The band edge of a layered potential

(a) A particle on the line has H = −d²/dx² + V (ħ²/2m = 1). V is periodic, and each period has layers of widths w = (1/2, 1/2, 1/2, 1, 1/2) and heights h = (0, 2, 8, 10, 3). Enclose the bottom E₀ of the spectrum.
(b) As in (a), with h = (0, 4, 8, 10, 3).
(c) As in (a), with h = (0, 6, 8, 10, 3).

Bounds are rounded outwards (lower ones down, upper ones up), the free gap is rounded down, and the rank-one test's sum is rounded up. Percentages come from the rounded numbers as printed.

(a) The bottom belongs to a periodic function, and H ≥ V + W′ − W² for any W. The mean of V is μ = (1 + 4 + 10 + 3/2)/3 = 11/2, an upper bound. With W′ = μ − V, W passes the interfaces at 0, 11/4, 9/2, 13/4, −5/4, 0 plus a constant, so centring it gives E₀ ≥ 11/2 − (23/8)² = −177/64 > −2.77, no better than min V.

On one period −d²/dx² ≥ Δ(1 − |1⟩⟨1|), with Δ ≤ 4π²/(Σw)², the free gap, and |1⟩ the normalized constant. By Cauchy–Schwarz, H ≥ E if E < Δ and Σw/(h + Δ − E) ≤ Σw/Δ. Here 4π²/9 > 13/3 = Δ, and E = 8/3 passes the rank-one test: 3/10 + 3/22 + 3/58 + 3/35 + 3/28 ≤ 0.681 ≤ 9/13. So E₀ ≥ 8/3 > 2.66.

For an upper bound let g be periodic with mean zero and g″ = V − μ, so that ∫Vg = −∫g′². At depth t in each layer, the first-order correction is
  g = 23/24 + 41t/24 − 11t²/4: ∫g′² = 427/1152, ∫g² = 92749/138240
  g = 9/8 − 25t/24 − 7t²/4: ∫g′² = 2263/1152, ∫g² = 41071/138240
  g = 1/6 − 67t/24 + 5t²/4: ∫g′² = 2779/1152, ∫g² = 3881/27648
  g = −11/12 − 37t/24 + 9t²/4: ∫g′² = 1261/576, ∫g² = 4099/4320
  g = −5/24 + 71t/24 − 5t²/4: ∫g′² = 3211/1152, ∫g² = 4097/27648
In all ∫g′² = 1867/192, ∫g² = 50813/23040 and ∫(V − μ)g² = −307/640. So 1 + (2/3)g gives E₀ ≤ 11/2 + (−1867/216 − 307/1440)/(3 + 50813/51840) < 3.28.

So 2.66 ≤ E₀ ≤ 3.28, a gap of 27% of the depth below V's mean (2.31). Numerically (uncertified) E₀ ≈ 3.191. On the same scale the lower bounds −2.77 and 2.66 miss it by 258% and 23%, and the upper bounds 5.50 and 3.28 by 100% and 3.9%.

(b) The mean of V is μ = (2 + 4 + 10 + 3/2)/3 = 35/6, an upper bound. With W′ = μ − V, W passes the interfaces at 0, 35/12, 23/6, 11/4, −17/12, 0 plus a constant, so centring it gives E₀ ≥ 35/6 − (21/8)² = −203/192 > −1.06, no better than min V.

Here 4π²/9 > 13/3 = Δ, and E = 11/4 passes the rank-one test: 6/19 + 6/67 + 6/115 + 12/139 + 6/55 ≤ 0.653 ≤ 9/13. So E₀ ≥ 11/4 = 2.75.

At depth t in each layer, the first-order correction is
  g = 71/72 + 35t/24 − 35t²/12: ∫g′² = 1225/3456, ∫g² = 1889/3072
  g = 71/72 − 35t/24 − 11t²/12: ∫g′² = 6469/3456, ∫g² = 8617/46080
  g = 1/36 − 19t/8 + 13t²/12: ∫g′² = 5977/3456, ∫g² = 20509/138240
  g = −8/9 − 31t/24 + 25t²/12: ∫g′² = 3583/1728, ∫g² = 169/216
  g = −7/72 + 23t/8 − 17t²/12: ∫g′² = 8401/3456, ∫g² = 24329/138240
In all ∫g′² = 4873/576, ∫g² = 131927/69120 and ∫(V − μ)g² = −43907/51840. So 1 + (2/3)g gives E₀ ≤ 35/6 + (−4873/648 − 43907/116640)/(3 + 131927/155520) < 3.79.

So 2.75 ≤ E₀ ≤ 3.79, a gap of 48% of the depth below V's mean (2.16). Numerically (uncertified) E₀ ≈ 3.669. On the same scale the lower bounds −1.06 and 2.75 miss it by 219% and 43%, and the upper bounds 5.84 and 3.79 by 101% and 5.6%.

(c) The mean of V is μ = (3 + 4 + 10 + 3/2)/3 = 37/6, an upper bound. With W′ = μ − V, W passes the interfaces at 0, 37/12, 19/6, 9/4, −19/12, 0 plus a constant, so centring it gives E₀ ≥ 37/6 − (19/8)² = 101/192 > 0.52.

Here 4π²/9 > 13/3 = Δ, and E = 11/4 passes the rank-one test: 6/19 + 6/91 + 6/115 + 12/139 + 6/55 ≤ 0.63 ≤ 9/13. So E₀ ≥ 11/4 = 2.75.

At depth t in each layer, the first-order correction is
  g = 73/72 + 29t/24 − 37t²/12: ∫g′² = 1561/3456, ∫g² = 77909/138240
  g = 61/72 − 15t/8 − t²/12: ∫g′² = 6349/3456, ∫g² = 14831/138240
  g = −1/9 − 47t/24 + 11t²/12: ∫g′² = 4009/3456, ∫g² = 22261/138240
  g = −31/36 − 25t/24 + 23t²/12: ∫g′² = 3439/1728, ∫g² = 2749/4320
  g = 1/72 + 67t/24 − 19t²/12: ∫g′² = 7273/3456, ∫g² = 3229/15360
In all ∫g′² = 4345/576, ∫g² = 23203/13824 and ∫(V − μ)g² = −73843/51840. So 1 + (2/3)g gives E₀ ≤ 37/6 + (−4345/648 − 73843/116640)/(3 + 23203/31104) < 4.21.

So 2.75 ≤ E₀ ≤ 4.21, a gap of 69% of the depth below V's mean (2.12). Numerically (uncertified) E₀ ≈ 4.048. On the same scale the lower bounds 0.52 and 2.75 miss it by 166% and 61%, and the upper bounds 6.17 and 4.21 by 100% and 7.6%.